Zero-point energy of ³⁹K³¹P from local energies

The ³Σ⁻ state of ³⁹K³¹P, not rotating and with electron spin ignored, is modelled in cm⁻¹ on the whole line by

H = −0.9769 d²/dx² + V, V = 11720y² − 500y³ + 400y⁴, y = 1 − e⁻ˣ < 1.

Here x = 1(r − 3.056) for a bond length r in Å, and the reduced mass 17.256 u gives the kinetic coefficient K = 0.9769. V was fitted to CCSD(T)/def2-TZVPP energies from 2.72 to 3.61 Å (rms error 0.7 cm⁻¹ about its unrounded minimum) and made to keep a single well outside that range; the rounded numbers define H.

Enclose the lowest eigenvalue E₀, and test the spectroscopic formulas for ³⁹K³¹P against it. All claims are about this model, not about experiment.

Bounds, including any figure marked "at least", are rounded outwards (lower ones down, upper ones up). Slacks and percentages come from the printed numbers.

Expanding, V = 11720(x² − 1.043x³ + 0.6815x⁴ + …). Perturbation theory then gives levels Y₀₀ + ωₑ(v + ½) − ωₑxₑ(v + ½)², with ωₑ = 2√(0.9769·11720) = 214.002505, ωₑxₑ = 0.992737 and Dunham's constant Y₀₀ = 0.017324.

A Morse curve D(y − η)² has levels (2v + 1)√(KD)(1 − η) − K(v + ½)². With D = 11565 and η = 4×10⁻⁵, V minus that curve is about −1.85×10⁻⁵ + 0.9252y + 155y² − 500y³ + 400y⁴, which is at least −0.002 (lowest at y = −0.003). So

E₀ ≥ √(0.9769·11565)·0.99996 − 0.9769/4 − 0.002 ≥ 106.04.

For A = d/dx + W(y), H = K A†A + U with U = V − KW² + K(1 − y)dW/dy, so E₀ ≥ min U. A linear W repeats the Morse comparison. A term wy² in W would cancel the −500y³ at w ≈ −2.34, and keeps U bounded below for |w| < √(400/0.9769) = 20.2. Take

W = −0.5213 + 109.56y − 2.33y²,
U ≈ 106.7637 + 0.007088y − 3.936y² − 1.244y³ + 394.7y⁴.

U has minima 106.7538 at y = −0.070 and 106.7539 at y = 0.071, so E₀ ≥ 106.753. That removes 98% of the Morse bound's slack. It is still 0.017 under the best upper bound below, 106.7702913. In an uncertified grid solution the discarded K⟨A†A⟩ accounts for under 10⁻⁵ cm⁻¹, and the rest is the mean of U above the bound.

From above, take φ = exp(−109.07x − 109.6e⁻ˣ). Integrating by parts, 219.2⟨yⁿ⁺¹⟩ = (1.06 − n)⟨yⁿ⟩ + n⟨yⁿ⁻¹⟩, so ⟨y⟩ = 0.004836, ⟨y²⟩ = 0.0045633675, ⟨y³⟩ = 2.4553×10⁻⁵ and ⟨y⁴⟩ = 6.2238×10⁻⁵. The kinetic energy is 0.9769·109.07/2, and

E₀ ≤ ⟨H⟩ ≈ 53.275242 + 53.482667 − 0.012276 + 0.024895, at most 106.77053.

The local energy Hφ/φ ≈ 106.794 + 6.424y − 14.68y² − 500y³ + 400y⁴ has variance σ² = 0.15355. Also V ≥ 11560y², which puts E₁ above 316.6. Temple's inequality, E₀ ≥ ⟨H⟩ − σ²/(E₁ − ⟨H⟩), then lowers ⟨H⟩ by 0.15355/(316.6 − 106.77053) ≈ 0.000732, to E₀ ≥ 106.76979.

Now multiply φ by a polynomial F(y). Any positive ψ gives Barta's bound E₀ ≥ min Hψ/ψ, which is the factorization with W = −ψ′/ψ; a linear program chooses F for it. Temple's bound uses the F of lowest energy (Ritz's). Each slack is the distance below 106.7702913, relative to the anharmonic shift |E₀ − ωₑ/2| = 0.231.

degree ≤ | Barta | slack | Temple | slack | Ritz (upper) | time
0 | −3.25 | 47600% | 106.76979 | 0.22% | 106.77053 | 300 ms
2 | barely better | – | 106.76980 | 0.21% | 106.77053 | 400 ms
4 | −1.47 | 46900% | 106.7702912 | 4.3×10⁻⁵% | 106.7702913 | 600 ms
6 | none better | – | 106.7702912 | 4.3×10⁻⁵% | 106.7702913 | 800 ms
8 | none better | – | 106.7702912 | 4.3×10⁻⁵% | 106.7702913 | 2.0 s

As x → ∞ (y → 1) the local energy tends to V(1) − Kp² = 11620 − 0.9769·109.07² = −1.46118081 for every F that is positive at y = 1, because φ decays faster than the true state. No Barta bound of this form can pass that value.

No Barta bound in the table passes Temple's for φ alone. For ³⁹K³¹P the best enclosure is 106.7702912 ≤ E₀ ≤ 106.7702913 cm⁻¹. Hence ωₑ/2 = 107.001 is too high by at least 0.23, ωₑ/2 − ωₑxₑ/4 = 106.7531 is too low by at least 0.017 and ωₑ/2 − ωₑxₑ/4 + Y₀₀ = 106.770392 is too high by at least 0.00010.

Gaps and ratios use the printed bounds unless stated. Intermediate decimals and uncertified values are each rounded from full precision. The final lower bound is the table's at degree 4, and the worked certificates are lower rungs.